A particle in an octomino

· · A · ·
· B C D E
· F · · ·
G H · · ·

A to H are unit squares. Bound the lowest eigenvalue λ of the continuum −∇² in the lettered region, with ψ = 0 on its walls. Which shared edges matter most to the lower bound?

Bounds are rounded outwards (lower ones down, upper ones up). Gaps, losses and percentages come from the printed bounds.

Enlarging the region lowers λ, so the enclosing 5×4 box gives λ ≥ π²(1/25 + 1/16) ≥ 1.011. Rounding it into a disc of the same area 8 also lowers it (Faber–Krahn), so λ ≥ 2.4048²π/8 ≥ 2.271. Along a wall-to-wall chord of length ℓ, the kinetic energy is at least π²/ℓ² per unit probability. Summed over the axis-parallel chords through a point, 1/ℓ² is 1/16 + 1/9 = 25/144 in B; 1/16 + 1/4 = 5/16 in C; 1/9 + 1/4 = 13/36 in H; 1/16 + 1 = 17/16 in D and E; 1/9 + 1 = 10/9 in F; 1/4 + 1 = 5/4 in A and G. So λ ≥ 25π²/144 ≥ 1.713.

The inscribed 4×1 rectangle BCDE gives λ ≤ 17π²/16 ≤ 10.49. A better trial state mixes the normalized ground states of four rectangles, each extended by zero: u₁ on BCDE (4×1, level 10.49), u₂ on BFH (1×3, level 10.97), u₃ on AC (1×2, level 12.34) and u₄ on GH (2×1, level 12.34). Where they overlap, (∫uᵢuⱼ, ∫∇uᵢ·∇uⱼ) is (0.0859, 0.148) for u₁u₂; (0.347, 1.08) for u₁u₃; (0.214, 0.767) for u₂u₄. These are rounded to the safe side, and ψ = 10u₁ + 4u₂ + 6u₃ + u₄ has ∫ψ² ≥ 203.224 and ∫|∇ψ|² ≤ 1828.676, so λ ≤ 8.999.

Hersch's method gives each shared edge its own number p, and adds p∫ψ² over that edge to the energy on one side and −p∫ψ² on the other, which changes nothing in total. Each square then separates into intervals with these Robin coefficients at their ends (∞ at walls), and λ is at least the lowest square's level. The table gives each interval's two coefficients and its ground state, with rounded constants and coordinates measured within the square, and adds up the exact levels, each rounded down.

square | x ends: ground state | y ends: ground state | level ≥
A | (∞, ∞): sin(πx) | (−1.9, ∞): sinh(1.80(1−y)) | 9.86 − 3.24 = 6.62
B | (∞, −0.3): sin(1.35x) | (1.7, ∞): sin(2.22(1−y)) | 1.82 + 4.94 = 6.76
C | (0.3, 1.8): cos(1.22x − 0.24) | (∞, 1.9): sin(2.27y) | 1.48 + 5.14 = 6.62
D | (−1.8, 1.9): sinh(1.80(1−x) + 1.8) | (∞, ∞): sin(πy) | −3.24 + 9.86 = 6.62
E | (−1.9, ∞): sinh(1.80(1−x)) | (∞, ∞): sin(πy) | −3.24 + 9.86 = 6.62
F | (∞, ∞): sin(πx) | (0.4, −1.7): cosh(1.76y + 0.23) | 9.86 − 3.12 = 6.74
G | (∞, −1.9): sinh(1.80x) | (∞, ∞): sin(πy) | −3.24 + 9.86 = 6.62
H | (1.9, ∞): sin(2.27(1−x)) | (∞, −0.4): sin(1.26y) | 5.14 + 1.59 = 6.73

Hence λ ≥ 6.62, set by A, C, D, E and G. Subdividing tightens this. Each row below uses the optimal p on its grid for the lower bound, and Rayleigh–Ritz with piecewise biquadratic functions for the upper one. Graded parts grow as 1:3:5:… from both ends.

parts per side | numbers p | functions | lower | upper | gap/upper | time
1 | 7 | 15 | 6.67 | 7.95 | 16% | 10 ms
2 equal | 46 | 93 | 7.02 | 7.83 | 10% | 30 ms
4 equal | 220 | 441 | 7.36 | 7.75 | 5.0% | 40 ms
8 equal | 952 | 1905 | 7.54 | 7.72 | 2.3% | 0.1 s
8 graded | 952 | 1905 | 7.622 | 7.705 | 1.1% | 0.1 s
16 graded | 3952 | 7905 | 7.678 | 7.702 | 0.31% | 0.5 s

The certificate's 6.62 closes 80% of the gap between Faber–Krahn's 2.271 and the upper bound 7.702.

The undivided squares give 6.676 with optimal p. Here one edge at a time is held at p = 0, a plain Neumann cut, and the others are re-optimized.

edge | size of its best p | λ ≥ | loss
A–C | 1.89 | 4.962 | 1.714
B–F | 1.73 | 5.759 | 0.917
C–D | 1.79 | 5.900 | 0.776
B–C | 0.35 | 6.332 | 0.344
G–H | 1.89 | 6.605 | 0.071
D–E | 1.89 | 6.656 | 0.020
F–H | 0.42 | 6.667 | 0.009